The saturation field of the spin-(3/2, 1) Heisenberg comb with biquadratic exchange

Each cell n ∈ ℤ has spins aₙ and bₙ of lengths 3/2 and 1 (ħ = 1), and

H = H₀ − h Sᶻ_total, with H₀ = Σₙ [aₙ·aₙ₊₁ − aₙ·bₙ + 0.2 (aₙ·aₙ₊₁)² − 0.2 (aₙ·bₙ)²].

Bracket h_sat, the least h at which the polarized state is a ground state.

Bounds are rounded outwards (lower ones down, upper ones up), but values after ≈ are rounded to the nearest.

The polarized state has ⟨H₀⟩ = 9/4 − 3/2 + 0.2 × 81/16 − 0.2 × 9/4 = 1.3125 per cell. A magnon (one spin lowered by a step) of momentum k costs an eigenvalue of h + T, where the Hermitian matrix T has

T_aa = −2.8 + 3.9 cos k, T_bb = 1.65, T_ab = −0.55√6.

With u = cos k, det(h + T) = h² + 3.9uh − 1.15h + 6.435u − 6.435. This is h(h + 2.75) at k = 0 and h² − 5.05h − 12.87 at k = π. Over all k, the largest root in h occurs at k = π. Below it a magnon lowers the energy, so h_sat ≥ h₁ ≈ 6.91198.

From above, H is the sum of the translates of

K = a₁·a₂ − a₁·b₁ + (1/5) (a₁·a₂)² − (1/5) (a₁·b₁)² − h[(1/2) (aᶻ₁ + aᶻ₂) + bᶻ₁],

whose polarized state lies below all its states with 1, 2, 3 and 4 magnons beyond h ≈ 7.010, 4.129, 2.853 and 1.941 respectively (no larger number needs more than the highest of these), so h_sat ≤ 7.010. Adding to K the best terms that cancel between translates gives 6.91199.

So 6.91198 ≤ h_sat ≤ 6.91199, which is within 0.00001 of h₁. The upper bound comes from K with the best terms added, by a separate certificate that is not printed.

With coupling g on (aₙ·bₙ)², the cluster b₁…b₃ confirms each h₁ as h_sat to 0.00001:

g | h₁ | reached at
−0.1 | 6.9441 | k = π
−0.3 | 6.8805 | k = π
−0.4 | (12 + 3√55)/5 ≈ 6.8497 | k = π
−0.6 | (91 + 13√193)/40 ≈ 6.7900 | k = π
−0.8 | (43 + √8401)/20 ≈ 6.7328 | k = π